Bounds on the spin states of a ligand-centred triangle of ions of spin 3/2, 1/2 and 1/2, with a hole

The cluster has seven orbitals and eight electrons, with model parameters in eV:
- ion A: orbitals d₁, d₂ and d₃ at ε = −6.8; U = 5, J = 0.8
- ions B and C: orbital d₁ at ε = 0; U = 5
- ligand L: orbitals x and y at ε = 0; no interaction
Each atom has Σ εᵢnᵢ + U Σ nᵢ↑nᵢ↓, plus Kanamori's (U − 5J/2)nᵢnⱼ − 2J Sᵢ·Sⱼ + J(c†ᵢ↑c†ᵢ↓cⱼ↓cⱼ↑ + h.c.) for each pair of its orbitals. The hopping −t Σσ (c†ᵢσ cⱼσ + h.c.) has t = 0.8 for A(d₁)–L(x); t = −0.4 for B(d₁)–L(x) and C(d₁)–L(x); t = 0.69 for B(d₁)–L(y); t = −0.69 for C(d₁)–L(y).

E(S) is this finite model's lowest energy with total spin S, measured from −12.6 eV, the rounded minimum without hopping. Which spin is lowest, and how much of the Hilbert space does a proof need?

Bounds are rounded outwards (lower ones down, upper ones up, after a tiny safety margin that can shift even round values). Unless stated otherwise, differences and percentages come from the printed numbers.

Write n(s) for an atom with n electrons and spin s. The atomic multiplets used below are
- A: 2(1) at −11; 3(3/2) at −12.6; 3(1/2) at −10.2; 4(1) at −7.6
- B and C: 0(0) at 0; 1(1/2) at 0; 2(0) at 5
- L: 0 for any filling

Sort the states of spin S into classes by the multiplet on each atom, merging classes that differ by a symmetry of the bond pattern. If a state's parts have lengths xₖ, then ⟨H⟩ ≥ Σ fₖxₖ² − 2Σ τₖₗxₖxₗ, where fₖ is class k's atomic energy and τₖₗ, for l < k, is the norm of the hopping between two classes. So this comparison matrix's lowest eigenvalue bounds E(S) from below. H also conserves the parity of the electron count in each of {A(d₁), B(d₁), C(d₁), L(x), L(y)}, A(d₂) and A(d₃), so each parity sector can have its own matrix, and E(S) is at least the least of their bounds. Numerically a lowest state lies in (even, odd, odd) for S = 1 and 3. There the matrix has 33 classes for S = 1 and three classes for S = 3, of which the table lists the main ones.

class | A B C L | f | τ to earlier rows, S = 1 | τ to earlier rows, S = 3 | x² at the bound, S = 1 | true weight
1 | 3(3/2) 1(1/2) 0(0) 4(0) | 0 | – | no such state | 0.289 | 0.407
2 | 3(3/2) 1(1/2) 1(1/2) 3(1/2) | 0 | 1.26 to 1 | – | 0.519 | 0.512
3 | 2(1) 1(1/2) 1(1/2) 4(0) | 1.6 | 0.924 to 2 | no such state | 0.052 | 0.011
4 | 3(1/2) 1(1/2) 0(0) 4(0) | 2.4 | – | no such state | 0.004 | 0.00003
5 | 3(1/2) 1(1/2) 1(1/2) 3(1/2) | 2.4 | 0.653 to 3, 1.26 to 4 | no such state | 0.015 | 0.0008
6 | 3(3/2) 2(0) 0(0) 3(1/2) | 5 | 0.798 to 1 | no such state | 0.011 | 0.011
7 | 3(3/2) 2(0) 1(1/2) 2(0) | 5 | 1.31 to 2, 0.798 to 6 | no such state | 0.027 | 0.023
8 | 3(3/2) 2(0) 1(1/2) 2(1) | 5 | 0.976 to 2, 0.977 to 6 | 0.976 to 2 | 0.018 | 0.008
9 | 4(1) 1(1/2) 0(0) 3(1/2) | 5 | 0.800 to 1, 0.800 to 4 | no such state | 0.016 | 0.011
10 | 4(1) 1(1/2) 1(1/2) 2(0) | 5 | 0.924 to 2, 0.653 to 5, 0.976 to 9 | no such state | 0.017 | 0.004
11 | 4(1) 1(1/2) 1(1/2) 2(1) | 5 | 0.800 to 2, 0.800 to 5, 1.38 to 9 | 0.800 to 2 | 0.017 | 0.009
12 | 2(1) 2(0) 1(1/2) 3(1/2) | 6.6 | 1.13 to 3, 0.800 to 7, 0.924 to 8 | no such state | 0.005 | 0.0009
13 | 3(1/2) 2(0) 1(1/2) 2(0) | 7.4 | 1.31 to 5, 0.800 to 12 | no such state | 0.0009 | 0.00002
14 | 4(1) 2(0) 1(1/2) 1(1/2) | 10 | 0.800 to 7, 0.924 to 8, 0.976 to 10, 1.38 to 11, 0.800 to 13 | no such state | 0.003 | 0.0009
the rest | … | … | … | … | 0.006 | 0.001

With their entries unrounded, the whole matrices' lowest eigenvalues are at least −2.030 and −0.301. Next, keep all states below a cut in f. Alone they give an upper bound. Keeping their coupling to the rest, whose own block is replaced by floors from its comparison matrix, gives a lower bound. For S = 1 the cuts keep 8, 54, 155, 371 and 564 of 588 states. The last row is a verified diagonalization, and the others took 3.0 s in all.

method | E(0) | E(1) | E(2) | E(3)
classes by charge alone | ≥ −1.540 | ≥ −2.004 | ≥ −1.930 | ≥ −0.301
classes by multiplet | ≥ −1.042 | ≥ −2.073 | ≥ −1.992 | ≥ −0.301
classes by multiplet and parity | ≥ −0.934 | ≥ −2.030 | ≥ −1.975 | ≥ −0.301
cut at 1 eV | [−0.934, 0.001] | [−2.030, −1.260] | [−1.954, −1.260] | [−0.186, 0.001]
cut at 3 eV | [−0.934, −0.451] | [−1.898, −1.280] | [−1.697, −1.260] | [−0.186, 0.001]
cut at 6 eV | [−0.835, −0.732] | [−1.673, −1.632] | [−1.614, −1.598] | [−0.186, −0.185]
cut at 10 eV | [−0.795, −0.783] | [−1.657, −1.638] | [−1.609, −1.598] | [−0.186, −0.185]
cut at 16 eV | [−0.794, −0.793] | [−1.656, −1.655] | [−1.609, −1.608] | [−0.186, −0.185]
all states | [−0.7939, −0.7938] | [−1.6554, −1.6553] | [−1.6088, −1.6087] | [−0.1852, −0.1851]

For S = 1 the multiplet bound in the sector shown misses the last row's upper end by 0.3747 eV, or 23% of |E(1)|, which measures the gain from hopping. Making the true state's couplings between classes all negative accounts for <0.1% of the unrounded slack; that part is interference around loops of classes. Finer classes needn't help: for S = 1 and 2, splitting the charge classes by multiplet lowers the bound. The ground state is a triplet, and the quintet is 46.5 to 46.7 meV higher. Given its upper bound, the rows down to the cut at 6 eV already exclude the other spins shown.

With every hopping scaled, the bound by multiplet and parity and a numerical eigenvector give these brackets.

factor | E(0) | E(1) | E(2) | E(3) | width/|E(1)|
0.25 | [−0.0582, −0.0553] | [−0.365, −0.340] | [−0.365, −0.338] | [−0.0199, −0.0119] | 7.4%
0.5 | [−0.230, −0.215] | [−0.825, −0.731] | [−0.821, −0.721] | [−0.079, −0.047] | 13%
1.5 | [−2.307, −1.626] | [−3.626, −2.754] | [−3.382, −2.628] | [−0.636, −0.399] | 32%
2 | [−4.141, −2.634] | [−5.557, −4.014] | [−4.965, −3.749] | [−1.053, −0.676] | 38%